Completing the square for a quartic single well

(a) A particle on the line has H = −d²/dx² + V with V = x⁴ − x²/2 − x (ħ²/2m = 1). E₀ is its lowest energy. Bound E₀ from below by factorizing H, and from above by a trial state.
(b) As in (a), with V = x⁴ − x² − x.

Bounds are rounded outwards (lower ones down, upper ones up). Gaps, and the percentages by which bounds miss, come from the rounded numbers as printed.

(a) For real W(x), integrating ‖ψ′ + Wψ‖² by parts gives H = A†A + U, with A = d/dx + W and U = V + W′ − W². As A†A ≥ 0, E₀ ≥ inf U, and a number lies under U if the difference can be written with no negative term.

With W = ax², U = (1 − a²)x⁴ − x²/2 + (2a − 1)x, and inf U is largest near a = 0.500. For W = x²/2,
  W′ = x and W² = x⁴/4
  U = 3x⁴/4 − x²/2
  U + 1/12 = 3x⁴/4 − x²/2 + 1/12 = (3/4)(x² − 1/3)² ≥ 0
so E₀ ≥ −1/12 > −0.084.

With W = bx + a, U = x⁴ − (b² + 1/2)x² − (2ab + 1)x + b − a², and inf U is largest near a = −0.500 and b = 1.00. For W = x − 1/2,
  W′ = 1 and W² = x² − x + 1/4
  U = x⁴ − 3x²/2 + 3/4
  U − 3/16 = x⁴ − 3x²/2 + 9/16 = (x² − 3/4)² ≥ 0
so E₀ ≥ 3/16 > 0.187.

With W = kx² + bx + a, U = (1 − k²)x⁴ − 2bkx³ − (2ak + b² + 1/2)x² + (−2ab + 2k − 1)x + b − a², and inf U is largest near a = −0.357, b = 0.761 and k = 0.384. For W = 3x²/8 + 3x/4 − 3/8,
  W′ = 3x/4 + 3/4 and W² = 9x⁴/64 + 9x³/16 + 9x²/32 − 9x/16 + 9/64
  U = 55x⁴/64 − 9x³/16 − 25x²/32 + 5x/16 + 39/64
  U − 1/3 = (x + 3/5)²[(55/64)(x − 51/55)² + 9/440] + (1/16)(x − 1/5)² + 1/6000 ≥ 0
so E₀ ≥ 1/3 > 0.333.

Upper bound. The mean energy of any trial state is at least E₀. Take ψ = φ = e^(−3(x − 1/4)²/4), so that ψ′/φ = 3/8 − 3x/2. Averaging over the normalized φ², x is Gaussian with mean 1/4 and variance 1/3, so ⟨x⟩ = 1/4, ⟨x²⟩ = 19/48 and ⟨x⁴⟩ = 355/768. Then
  kinetic = ⟨9x²/4 − 9x/8 + 9/64⟩ = 57/64 − 9/32 + 9/64 = 3/4
  potential = ⟨x⁴ − x²/2 − x⟩ = 355/768 − 19/96 − 1/4 = 11/768
and E₀ ≤ 3/4 + 11/768 = 587/768 < 0.765.

So 0.333 ≤ E₀ ≤ 0.765, a gap of 30% of the zero-point energy (1.43). Numerically (uncertified) E₀ ≈ 0.7117. On the same scale the lower bounds −0.084, 0.187 and 0.333 miss it by 56%, 37% and 26%, and the upper by 3.7%. In the numerical state, and for the last W, ⟨A†A⟩ makes up 22% of E₀ − 1/3 and ⟨U − 1/3⟩ the other 78%.

(b) With W = ax², U = (1 − a²)x⁴ − x² + (2a − 1)x, and inf U is largest near a = 0.500. For W = x²/2,
  W′ = x and W² = x⁴/4
  U = 3x⁴/4 − x²
  U + 1/3 = 3x⁴/4 − x² + 1/3 = (3/4)(x² − 2/3)² ≥ 0
so E₀ ≥ −1/3 > −0.34.

With W = kx² + bx + a, U = (1 − k²)x⁴ − 2bkx³ − (2ak + b² + 1)x² + (−2ab + 2k − 1)x + b − a², and inf U is largest near a = −0.401, b = 0.590 and k = 0.433. For W = 2x²/5 + 3x/5 − 2/5,
  W′ = 4x/5 + 3/5 and W² = 4x⁴/25 + 12x³/25 + x²/25 − 12x/25 + 4/25
  U = 21x⁴/25 − 12x³/25 − 26x²/25 + 7x/25 + 11/25
  U − 1/40 = (21/25)(x² − 2x/7 − 2/3)² + (2/175)(x − 7/4)² + 1/150 ≥ 0
so E₀ ≥ 1/40 > 0.02.

Upper bound. Take ψ = φ = e^(−3(x − 1/2)²/4), so that ψ′/φ = 3/4 − 3x/2. Averaging over the normalized φ², x is Gaussian with mean 1/2 and variance 1/3, so ⟨x⟩ = 1/2, ⟨x²⟩ = 7/12 and ⟨x⁴⟩ = 43/48. Then
  kinetic = ⟨9x²/4 − 9x/4 + 9/16⟩ = 21/16 − 9/8 + 9/16 = 3/4
  potential = ⟨x⁴ − x² − x⟩ = 43/48 − 7/12 − 1/2 = −3/16
and E₀ ≤ 3/4 − 3/16 = 9/16 < 0.57.

So 0.02 ≤ E₀ ≤ 0.57, a gap of 36% of the zero-point energy (1.51). Numerically (uncertified) E₀ ≈ 0.460. On the same scale the lower bounds −0.34 and 0.02 miss it by 53% and 29%, and the upper by 7.3%. In the numerical state, and for the last W, ⟨A†A⟩ makes up 22% of E₀ − 1/40 and ⟨U − 1/40⟩ the other 78%.